Proving Temple's hypothesis for ¹A₁g, ³Eu and ¹Eu in H₅³⁺ (centred square, R = 3 bohr)

Two electrons move in the continuum around fixed nuclei: H(2), H(3), H(4) and H(5) go round a square, at a distance R from H(1) at its centre, where R = 3. In atomic units Ĥ = h₁ + h₂ + 1/r₁₂, with h = −∇²/2 − 1/r_H(1) − 1/r_H(2) − 1/r_H(3) − 1/r_H(4) − 1/r_H(5). Energies omit the nuclear repulsion, 4·1/3 + 4·1/4.243 + 2·1/6 ≈ 2.609. The point group is D4h, with H(1) at (0, 0, 0) and H(2) at (3.00, 0, 0) and the others placed by symmetry. In each of the sectors ¹A₁g (totally symmetric), ³Eu (transforming like x) and ¹Eu, the levels are E₀ ≤ E₁ ≤ …, with each multiplet counted once. How much repulsion must a bound on E₁ keep for Temple's inequality to bound E₀?

Bounds are rounded outwards (lower ones and ρ down, upper ones up). Gaps and widths come from the printed numbers, and the gaps are rounded up.

For a normalized ψ of K symmetrized correlated Gaussians, λ = ⟨Ĥ⟩ is an upper bound and r = (Ĥ − λ)ψ is the residual. If λ < ρ ≤ E₁, then (Ĥ − E₀)(Ĥ − ρ) ≥ 0, which gives Temple's E₀ ≥ λ − ‖r‖²/(ρ − λ). Even with half its kinetic energy, h is certified to stay above −2.7. So with T the electrons' kinetic energy and any s > 0, Ĥ + c ≥ (T + s)/2 for c = 5.4 + s/2. Dividing the product by Ĥ + c discounts the residual's short wavelengths, and gives the weighted bound E₀ ≥ λ − μ(ρ + c)/(ρ − λ) for a certified μ ≥ 2⟨r|(T + s)⁻¹|r⟩. Both norms are rounded up far enough to cover the rounding of λ.

The states of h below −0.535 are counted by the eigenvalues above 1 of its Birman–Schwinger kernel. Expanding that in 1425 Sturmians, with a bound on the rest, shows that eigenvalue number 31 is at most 0.976, so there are only 30: 6×a₁g + 5×eu + 2×b₁g + 3×a₂u + 2×b₂g + 2×eg + b₂u + b₁u + a₂g. Gaussian orbitals |i⟩ approximate those, and eu + a₁g + eg more, marked °, allow for correlation. Bounds on their residuals prove h ≥ Σ eᵢ|i⟩⟨i| − 0.535(1 − P), where P projects on all 35. These are the main ones used below, with their radius about the centre of charge, their mean inverse distance from each kind of centre (which shows where they sit) and their e:

orbital | √⟨r²⟩ | ⟨1/r_H(1)⟩ | ⟨1/r_H(2)⟩ | e
1a₁g | 1.77 | 0.96 | 0.35 | −1.8516
1eu | 2.96 | 0.39 | 0.42 | −1.5044
1b₁g | 3.24 | 0.34 | 0.46 | −1.3836
2a₁g | 3.06 | 0.60 | 0.41 | −1.3584
2eu | 3.4 | 0.39 | 0.35 | −0.9231
3eu | 4.7 | 0.27 | 0.25 | −0.8144
4a₁g | 5.4 | 0.31 | 0.23 | −0.7401
7a₁g° | 4.1 | 0.86 | 0.35 | −0.3596

Without repulsion a configuration has its bare energy, the sum of its e. A state with an electron outside P is only known to lie above −1.8516 − 0.535 = −2.3866, a ceiling on every bound from these orbitals. Bazley's projection restores part of the repulsion: by Cauchy–Schwarz, 1/r₁₂ is at least the operator that is (Q r₁₂ Q)⁻¹ on a set Q of configurations and 0 elsewhere, so that replacement lowers every level. A bound is set either by an eigenvalue of the matrix inside Q or by something left outside. Q starts from the lowest two configurations. Each later step adds the lowest one outside if that holds the bound down, and otherwise the one that gains most at that step. The first few give a certificate: with their bare energies D on a diagonal and a rounded matrix M ≥ Q r₁₂ Q, completing squares in D + M⁻¹ − x leaves as many negative ones as there are eigenvalues below x. That is done with the exact M⁻¹ and shown rounded, without terms under 0.0005, and rounding M and x can leave it a little below the table's row for the same configurations. The conclusions use each table's last row, and not these short certificates. Each table also shows how far below λ the two bounds on E₀ fall with that ρ, rounded up.

¹A₁g has 7·8/2 (a₁g⊗a₁g) + 6·7/2 (eu⊗eu) + 2·3/2 (b₁g⊗b₁g) + 3·4/2 (a₂u⊗a₂u) + 2·3/2 (b₂g⊗b₂g) + 3·4/2 (eg⊗eg) + 1·2/2 (b₂u⊗b₂u) + 1·2/2 (b₁u⊗b₁u) + 1·2/2 (a₂g⊗a₂g) = 70 configurations. With K = 128 (86 s), λ = −3.2225946, ‖r‖² = 0.0128, s = 1, c = 5.9 and μ = 4.75×10⁻⁶.

added to Q | its bare energy | ρ set by | ρ | ρ − λ | Temple gap | weighted gap
nothing |  | 1a₁g 2a₁g | −3.210 | 0.0125946 | 1.02 | 0.0010146
(1a₁g)² | −1.8516 − 1.8516 = −3.7032 | 1a₁g 2a₁g | −3.210 | 0.0125946 | 1.02 | 0.0010146
1a₁g 2a₁g | −1.8516 − 1.3584 = −3.2100 | (1eu)² | −3.009 | 0.2135946 | 0.0600 | 0.0000643
(1eu)² | −1.5044 − 1.5044 = −3.0088 | Q's matrix | −2.837 | 0.3855946 | 0.0332 | 0.0000378
(2a₁g)² | −1.3584 − 1.3584 = −2.7168 | Q's matrix | −2.831 | 0.3915946 | 0.0327 | 0.0000373
1a₁g 4a₁g | −1.8516 − 0.7401 = −2.5917 | Q's matrix | −2.825 | 0.3975946 | 0.0322 | 0.0000368
1a₁g 7a₁g° | −1.8516 − 0.3596 = −2.2112 | Q's matrix | −2.821 | 0.4015946 | 0.0319 | 0.0000365
all 70 |  | Q's matrix | −2.805 | 0.4175946 | 0.0307 | 0.0000353

Dropping the repulsion already gives ρ > λ. For the first three, with x = −2.838:

rows of M | rows of M⁻¹, to four decimals | diagonal of D + M⁻¹ − x
2.26  −0.80  0.49 | 0.4912  0.1151  −0.0366 | −0.3740
−0.80  3.12  −0.92 | 0.1151  0.3730  0.0779 | 0.0010
0.49  −0.92  3.68 | −0.0366  0.0779  0.2961 | 0.1253

The quadratic form is about −0.374(v₁ − 0.308v₂ + 0.098v₃)² + 0.129(v₃ + 0.517v₂)² + 0.0020v₂². Outside Q nothing is below (1b₁g)² at −2.7672, so E₁ ≥ −2.838, against the table's −2.837.

³Eu has 7·6 (a₁g⊗eu) + 6·2 (eu⊗b₁g) + 6·2 (eu⊗b₂g) + 6·1 (eu⊗a₂g) + 3·3 (a₂u⊗eg) + 3·1 (eg⊗b₂u) + 3·1 (eg⊗b₁u) = 87 configurations. With K = 128 (43 s), λ = −3.055862, ‖r‖² = 0.0221, s = 1, c = 5.9 and μ = 1.95×10⁻⁵.

added to Q | its bare energy | ρ set by | ρ | ρ − λ | Temple gap | weighted gap
nothing |  | 1eu 1b₁g | −2.888 | 0.167862 | 0.132 | 0.000350
1a₁g 1eu | −1.8516 − 1.5044 = −3.3560 | 1eu 1b₁g | −2.888 | 0.167862 | 0.132 | 0.000350
1eu 1b₁g | −1.5044 − 1.3836 = −2.8880 | 1eu 2a₁g | −2.863 | 0.192862 | 0.115 | 0.000308
1eu 2a₁g | −1.5044 − 1.3584 = −2.8628 | 1a₁g 2eu | −2.775 | 0.280862 | 0.0787 | 0.000217
1a₁g 2eu | −1.8516 − 0.9231 = −2.7747 | Q's matrix | −2.683 | 0.372862 | 0.0593 | 0.000169
1b₁g 2eu | −1.3836 − 0.9231 = −2.3067 | Q's matrix | −2.678 | 0.377862 | 0.0585 | 0.000167
2a₁g 2eu | −1.3584 − 0.9231 = −2.2815 | Q's matrix | −2.676 | 0.379862 | 0.0582 | 0.000166
all 87 |  | Q's matrix | −2.672 | 0.383862 | 0.0576 | 0.000164

Dropping the repulsion already gives ρ > λ. For the first three, with x = −2.684:

rows of M | rows of M⁻¹, to four decimals | diagonal of D + M⁻¹ − x
3.58  −0.43  −0.81 | 0.2930  0.0204  0.0495 | −0.3790
−0.43  4.85  0.55 | 0.0204  0.2105  −0.0217 | 0.0065
−0.81  0.55  4.57 | 0.0495  −0.0217  0.2302 | 0.0514

The quadratic form is about −0.379(v₁ − 0.054v₂ − 0.131v₃)² + 0.0579(v₃ − 0.329v₂)² + 0.0013v₂². Outside Q nothing is below 1a₁g 2eu at −2.7747, so E₁ ≥ −2.7747.

¹Eu has 7·6 (a₁g⊗eu) + 6·2 (eu⊗b₁g) + 6·2 (eu⊗b₂g) + 6·1 (eu⊗a₂g) + 3·3 (a₂u⊗eg) + 3·1 (eg⊗b₂u) + 3·1 (eg⊗b₁u) = 87 configurations. With K = 128 (42 s), λ = −2.977514, ‖r‖² = 0.0242, s = 1, c = 5.9 and μ = 2.44×10⁻⁵.

added to Q | its bare energy | ρ set by | ρ | ρ − λ | Temple gap | weighted gap
nothing |  | 1eu 1b₁g | −2.888 | 0.089514 | 0.271 | 0.000822
1a₁g 1eu | −1.8516 − 1.5044 = −3.3560 | 1eu 1b₁g | −2.888 | 0.089514 | 0.271 | 0.000822
1eu 1b₁g | −1.5044 − 1.3836 = −2.8880 | 1eu 2a₁g | −2.863 | 0.114514 | 0.212 | 0.000648
1eu 2a₁g | −1.5044 − 1.3584 = −2.8628 | 1a₁g 2eu | −2.775 | 0.202514 | 0.120 | 0.000377
1a₁g 2eu | −1.8516 − 0.9231 = −2.7747 | 1a₁g 3eu | −2.666 | 0.311514 | 0.0777 | 0.000254
1a₁g 3eu | −1.8516 − 0.8144 = −2.6660 | Q's matrix | −2.629 | 0.348514 | 0.0695 | 0.000230
1b₁g 3eu | −1.3836 − 0.8144 = −2.1980 | Q's matrix | −2.627 | 0.350514 | 0.0691 | 0.000228
all 87 |  | Q's matrix | −2.619 | 0.358514 | 0.0676 | 0.000224

Dropping the repulsion already gives ρ > λ. For the first three, with x = −2.63:

rows of M | rows of M⁻¹, to four decimals | diagonal of D + M⁻¹ − x
2.89  −0.61  −0.11 | 0.3639  0.0786  0.0342 | −0.3621
−0.61  3.22  −0.91 | 0.0786  0.3541  0.1015 | 0.0961
−0.11  −0.91  3.26 | 0.0342  0.1015  0.3362 | 0.1034

The quadratic form is about −0.362(v₁ − 0.217v₂ − 0.095v₃)² + 0.113(v₂ + 0.962v₃)² + 0.0018v₃². Outside Q nothing is below 1a₁g 2eu at −2.7747, so E₁ ≥ −2.7747.

Below, E₀ is enclosed by λ and the smallest gap. Separate Ritz calculations bound E₁ from above. The width of E₀'s enclosure is given relative to the ionization energy (the ion's ground energy, from a separate trial function, less this level's upper bound: −1.851 + 3.222 = 1.371 for ¹A₁g, −1.851 + 3.055 = 1.204 for ³Eu, −1.851 + 2.977 = 1.126 for ¹Eu).

sector | leading configurations of E₀ → E₁ (uncertified) | E₀ | width | E₁ | E₁ − E₀
¹A₁g | (1a₁g)² (83%) → 1a₁g 2a₁g (47%) | [−3.2226299, −3.2225946] | 0.0026% | [−2.805, −2.778] | [0.417, 0.445]
³Eu | 1a₁g 1eu (96%) → 1eu 1b₁g (90%) | [−3.056026, −3.055862] | 0.014% | [−2.672, −2.667] | [0.383, 0.390]
¹Eu | 1a₁g 1eu (92%) → 1eu 2a₁g (52%) | [−2.977738, −2.977514] | 0.020% | [−2.619, −2.610] | [0.358, 0.368]

The lowest triplet is ³Eu, as the same methods give ³B₁g ≥ −2.9398, ³A₁g ≥ −2.9005, ³A₂g ≥ −2.7480 and at least −2.6949 in every other sector.